A sum of squares for free fermions on a graph of seven sites and eight bonds

The c are fermion operators, and n = c†c. There are N particles. Enclose the lowest eigenvalue E₀ of
  H = n₁ + n₄ − (c†₁c₂ + 3c†₁c₃ + c†₂c₄ + c†₃c₄ + c†₃c₅ + c†₄c₆ + 3c†₅c₆ + c†₆c₇ + h.c.); N = 4

Bounds are rounded outwards (lower ones down, upper ones up). Unless stated otherwise, percentages come from the rounded numbers as printed.

The aim is to write the energy as a constant plus squares A†A, whose means cannot be negative. H is unchanged by complex conjugation. Average the ground state over the group that this generates, and write ≃ between operators that then have equal means. Then H ≃ n₁ + n₄ − 2c†₁c₂ − 6c†₁c₃ − 2c†₂c₄ − 2c†₃c₄ − 2c†₃c₅ − 2c†₄c₆ − 6c†₅c₆ − 2c†₆c₇. Take
  A₁ = 2c₂ − 3c₄
    A₁†A₁ = 4n₂ + 9n₄ − (6c†₂c₄ + h.c.) ≃ 4n₂ + 9n₄ − 12c†₂c₄
  A₂ = 12c₁ − 3c₂ − 10c₃ + 2c₄ − c₇
    A₂†A₂ = 144n₁ + 9n₂ + 100n₃ + 4n₄ + n₇ − (36c†₁c₂ + 120c†₁c₃ − 24c†₁c₄ + 12c†₁c₇ − 30c†₂c₃ + 6c†₂c₄ − 3c†₂c₇ + 20c†₃c₄ − 10c†₃c₇ + 2c†₄c₇ + h.c.) ≃ 144n₁ + 9n₂ + 100n₃ + 4n₄ + n₇ − 72c†₁c₂ − 240c†₁c₃ + 48c†₁c₄ − 24c†₁c₇ + 60c†₂c₃ − 12c†₂c₄ + 6c†₂c₇ − 40c†₃c₄ + 20c†₃c₇ − 4c†₄c₇
  A₃ = c₃ − c₄ − 3c₅ + 3c₆ − c₇
    A₃†A₃ = n₃ + n₄ + 9n₅ + 9n₆ + n₇ − (c†₃c₄ + 3c†₃c₅ − 3c†₃c₆ + c†₃c₇ − 3c†₄c₅ + 3c†₄c₆ − c†₄c₇ + 9c†₅c₆ − 3c†₅c₇ + 3c†₆c₇ + h.c.) ≃ n₃ + n₄ + 9n₅ + 9n₆ + n₇ − 2c†₃c₄ − 6c†₃c₅ + 6c†₃c₆ − 2c†₃c₇ + 6c†₄c₅ − 6c†₄c₆ + 2c†₄c₇ − 18c†₅c₆ + 6c†₅c₇ − 6c†₆c₇
  A₄ = 3c†₂ + c†₄ + c†₇
    A₄†A₄ = 11 − 9n₂ − n₄ − n₇ − (3c†₂c₄ + 3c†₂c₇ + c†₄c₇ + h.c.) ≃ 11 − 9n₂ − n₄ − n₇ − 6c†₂c₄ − 6c†₂c₇ − 2c†₄c₇
  A₅ = c†₃ + c†₄ + 3c†₅ + 3c†₆ + c†₇
    A₅†A₅ = 21 − n₃ − n₄ − 9n₅ − 9n₆ − n₇ − (c†₃c₄ + 3c†₃c₅ + 3c†₃c₆ + c†₃c₇ + 3c†₄c₅ + 3c†₄c₆ + c†₄c₇ + 9c†₅c₆ + 3c†₅c₇ + 3c†₆c₇ + h.c.) ≃ 21 − n₃ − n₄ − 9n₅ − 9n₆ − n₇ − 2c†₃c₄ − 6c†₃c₅ − 6c†₃c₆ − 2c†₃c₇ − 6c†₄c₅ − 6c†₄c₆ − 2c†₄c₇ − 18c†₅c₆ − 6c†₅c₇ − 6c†₆c₇
  A₆ = 6c†₁ + 3c†₂ + 7c†₃ + 2c†₄ − c†₇
    A₆†A₆ = 99 − 36n₁ − 9n₂ − 49n₃ − 4n₄ − n₇ − (18c†₁c₂ + 42c†₁c₃ + 12c†₁c₄ − 6c†₁c₇ + 21c†₂c₃ + 6c†₂c₄ − 3c†₂c₇ + 14c†₃c₄ − 7c†₃c₇ − 2c†₄c₇ + h.c.) ≃ 99 − 36n₁ − 9n₂ − 49n₃ − 4n₄ − n₇ − 36c†₁c₂ − 84c†₁c₃ − 24c†₁c₄ + 12c†₁c₇ − 42c†₂c₃ − 12c†₂c₄ + 6c†₂c₇ − 28c†₃c₄ + 14c†₃c₇ + 4c†₄c₇
  (Σn − 4) = −4 + n₁ + n₂ + n₃ + n₄ + n₅ + n₆ + n₇, whose mean is 0
Let W = 8A₁†A₁ + A₂†A₂ + 12A₃†A₃ + 2A₄†A₄ + 12A₅†A₅ + 2A₆†A₆ + 2(Σn − 4), and compare it with the energy term by term:
operator | coefficient in W | in 72H
c†₁c₂ | −72 + 2·(−36) = −144 | −144
c†₁c₃ | −240 + 2·(−84) = −408 | −432
c†₂c₄ | 8·(−12) − 12 + 2·(−6) + 2·(−12) = −144 | −144
c†₃c₄ | −40 + 12·(−2) + 12·(−2) + 2·(−28) = −144 | −144
c†₃c₅ | 12·(−6) + 12·(−6) = −144 | −144
c†₄c₆ | 12·(−6) + 12·(−6) = −144 | −144
c†₅c₆ | 12·(−18) + 12·(−18) = −432 | −432
c†₆c₇ | 12·(−6) + 12·(−6) = −144 | −144
n₁ | 144 + 2·(−36) + 2 = 74 | 72
n₄ | 8·9 + 4 + 12 + 2·(−1) + 12·(−1) + 2·(−4) + 2 = 68 | 72
n₂ | 8·4 + 9 + 2·(−9) + 2·(−9) + 2 = 7 | 0
c†₁c₄ | 48 + 2·(−24) = 0 | 0
c†₁c₇ | −24 + 2·12 = 0 | 0
c†₂c₃ | 60 + 2·(−42) = −24 | 0
c†₂c₇ | 6 + 2·(−6) + 2·6 = 6 | 0
n₃ | 100 + 12 + 12·(−1) + 2·(−49) + 2 = 4 | 0
c†₃c₇ | 20 + 12·(−2) + 12·(−2) + 2·14 = 0 | 0
c†₄c₇ | −4 + 12·2 + 2·(−2) + 12·(−2) + 2·4 = 0 | 0
n₇ | 1 + 12 + 2·(−1) + 12·(−1) + 2·(−1) + 2 = −1 | 0
c†₃c₆ | 12·6 + 12·(−6) = 0 | 0
c†₄c₅ | 12·6 + 12·(−6) = 0 | 0
n₅ | 12·9 + 12·(−9) + 2 = 2 | 0
c†₅c₇ | 12·6 + 12·(−6) = 0 | 0
n₆ | 12·9 + 12·(−9) + 2 = 2 | 0
1 | 2·11 + 12·21 + 2·99 + 2·(−4) = 464 | 0
So 72H ≃ W − 464 − 2n₁ − 7n₂ − 4n₃ + 4n₄ − 2n₅ − 2n₆ + n₇ − 24c†₁c₃ + 24c†₂c₃ − 6c†₂c₇. As ⟨W⟩ ≥ 0 and products of n's have means in [0, 1] and the other terms in [−½, ½], E₀ ≥ (−464 − 2 − 7 − 4 − 2 − 2 − 12 − 12 − 3)/72 = −127/18 ≥ −7.0556.

For an upper bound, take the product (unnormalized; a ket lists its sites' occupations, and its own creation operators stand in the order of those sites):
  5|1100⟩ − |1010⟩ + 2|1001⟩ − 6|0110⟩ − |0101⟩ + 3|0011⟩ on sites 1, 2, 3 and 4, with ⟨c†₁c₂⟩ = ⟨c†₃c₄⟩ = 1/19, ⟨c†₁c₃⟩ = 9/19, ⟨c†₂c₄⟩ = 7/19, ⟨n₁⟩ = 15/38, ⟨n₄⟩ = 7/38
  |110⟩ + 3|101⟩ + 3|011⟩ on sites 5, 6 and 7, with ⟨c†₅c₆⟩ = 9/19, ⟨c†₆c₇⟩ = 3/19
The blocks are created one after another. Between two of them, hopping has mean 0, and densities are independent. This gives −4·(1/19) − 12·(9/19) − 2·(7/19) − 2·(3/19) = −132/19 from the hopping and 15/38 + 7/38 = 11/19 from the site terms. So ⟨H⟩ = −121/19 ≤ −6.3684.

Hence −7.0556 ≤ E₀ ≤ −6.3684, a gap of 9.9% of the energy that the trial state gains by hopping (6.947). Numerically (uncertified) E₀ ≈ −6.6037, so the lower bound has 66% of the slack. Of the unrounded lower bound's slack in the ground state, in shares rounded to add up, the squares in turn hold 9%, 4%, 3%, 5%, 6%, 4%, and the leftover terms 69%.